Temple and Lehmann bounds for the attractive Hellmann potential in the s wave

In the continuum in three dimensions, H = −½∇² + V(r) in atomic units, with V(r) = −(1 + 4e^(−0.2r))/r. Bound the lowest level E with ℓ = 0, using N-term polynomials in r times r e^(−5r) or in r² times r e^(−7r²) as reduced radial functions. Errors are relative to the binding energy.

Bounds are rounded outwards (lower ones down, upper ones up). Errors and the gap come from the printed numbers; errors marked "under" are worst cases, rounded up.

Temple's bound, E ≥ ⟨H⟩ − σ²/(ρ − ⟨H⟩) with σ² = ⟨H²⟩ − ⟨H⟩², follows from (H − E)(H − ρ) ≥ 0. It needs a ρ above ⟨H⟩ and no higher than the rest of this sector's spectrum. Interval arithmetic shows V ≥ −5/r. That Coulomb potential, a constant plus ½[−b/r] with b = 10, adds ½[−b²/(2n + 2)²] to that constant for n nodes. It therefore has its second level at ½[−(10/4)²] ≈ −3.125, so take ρ = −3.125. For reference, node counting gives −11.7233894 < E < −11.7233892. The tables give the N-term Ritz upper bound, that state's variance and Temple bound, and Lehmann's lower bound. Brackets give errors from the middle of the node count's interval.

For u = r e^(−5r), Hu/u = 4/r − 12.5 − 4e^(−0.2r)/r. ⟨1/r⟩ = 5 and ⟨e^(−0.2r)/r⟩ = 12500/2601 ≈ 4.8058439062, so ⟨H⟩ ≈ −11.723375625. The square is 16/r² − 100/r + 156.25 − 32e^(−0.2r)/r² + 100e^(−0.2r)/r + 16e^(−0.4r)/r², so ⟨H²⟩ ≈ 800.00000000 − 500.00000000 + 156.25000000 − 1568.62745098 + 480.58439062 + 769.23076923 ≈ 137.43770887 and σ² ≈ 0.0001728. Temple subtracts 0.0001728/8.598 ≈ 0.00002010.
With u normalized and ru added, the matrices of 1, H and H² are S ≈ [[1, 0.3], [0.3, 0.12]], H ≈ [[−11.7234, −3.51929], [−3.51929, −0.908615]] and G ≈ [[137.438, 41.2463], [41.2463, 29.7888]]. From the unrounded entries, Ritz's equation is λ² + 6.79486611λ − 57.7789411 ≈ 0. Lehmann's bound, the best Temple bound in the span, is the root below ρ of det(G − ρH − λ(H − ρS)), here λ² − 62.2504840λ − 867.224894 ≈ 0.
N | Ritz | its σ² | its Temple bound | Lehmann
1 | −11.7233756 (0.00012%) | 0.000173 | −11.7233958 (0.000055%) | −11.7233958 (0.000055%)
2 | −11.7233860 (0.000028%) | 0.000342 | −11.723426 (0.00031%) | −11.7233938 (0.000038%)
3 | −11.72338930 (under 9×10⁻⁷%) | 1.28×10⁻⁷ | −11.72338932 (under 2×10⁻⁶%) | −11.72338931 (under 1×10⁻⁶%)
At N = 3, the Ritz state's innermost 1% of probability carries 80% of σ², and its outermost 1% carries 3%.

For u = r e^(−7r²), Hu/u = −1/r + 21 − 98r² − 4e^(−0.2r)/r. ⟨1/r⟩ = 2√14/√π ≈ 4.222008, ⟨r²⟩ = 3/28 ≈ 0.1071429 and ⟨e^(−0.2r)/r⟩ ≈ 4.027900, so ⟨H⟩ ≈ −9.83361. The square is 1/r² − 42/r + 441 + 196r − 4116r² + 9604r⁴ + 8e^(−0.2r)/r² − 168e^(−0.2r)/r + 784r e^(−0.2r) + 16e^(−0.4r)/r², so ⟨H²⟩ ≈ 28.00 − 177.32 + 441.00 + 59.11 − 441.00 + 183.75 + 217.40 − 676.69 + 220.29 + 422.21 ≈ 276.75 and σ² ≈ 180.05. Temple subtracts 180.05/6.7086 ≈ 26.84.
Adding r²u gives S ≈ [[1, 0.107143], [0.107143, 0.0191327]], H ≈ [[−9.83361, −1.05049], [−1.05049, −0.0534948]] and G ≈ [[276.746, 16.748], [16.748, 3.08543]]. From the unrounded entries, Ritz's equation is λ² + 2.16020λ − 75.4585 ≈ 0. Lehmann's is λ² + 2.24476λ − 967.915 ≈ 0.
N | Ritz | its σ² | its Temple bound | Lehmann
1 | −9.83 (16%) | 180 | −36.7 (213%) | −36.7 (213%)
2 | −9.83 (16%) | 180.6 | −36.8 (214%) | −32.3 (176%)
3 | −10.878 (7.2%) | 173 | −33.2 (183%) | −25.0 (113%)
4 | −10.93 (6.8%) | 180.8 | −34.1 (191%) | −24.0 (105%)
6 | −11.23 (4.2%) | 181 | −33.6 (187%) | −21.0 (79%)
8 | −11.37 (3.0%) | 179 | −33.1 (182%) | −19.4 (65%)
At N = 8 (2.0 s), the Ritz state's innermost 1% of probability carries 82% of σ², and its outermost 1% carries 1%.

With ρ = −3.125, the tables give at best −11.72338931 ≤ E ≤ −11.72338930, a gap of 8.5×10⁻⁸%.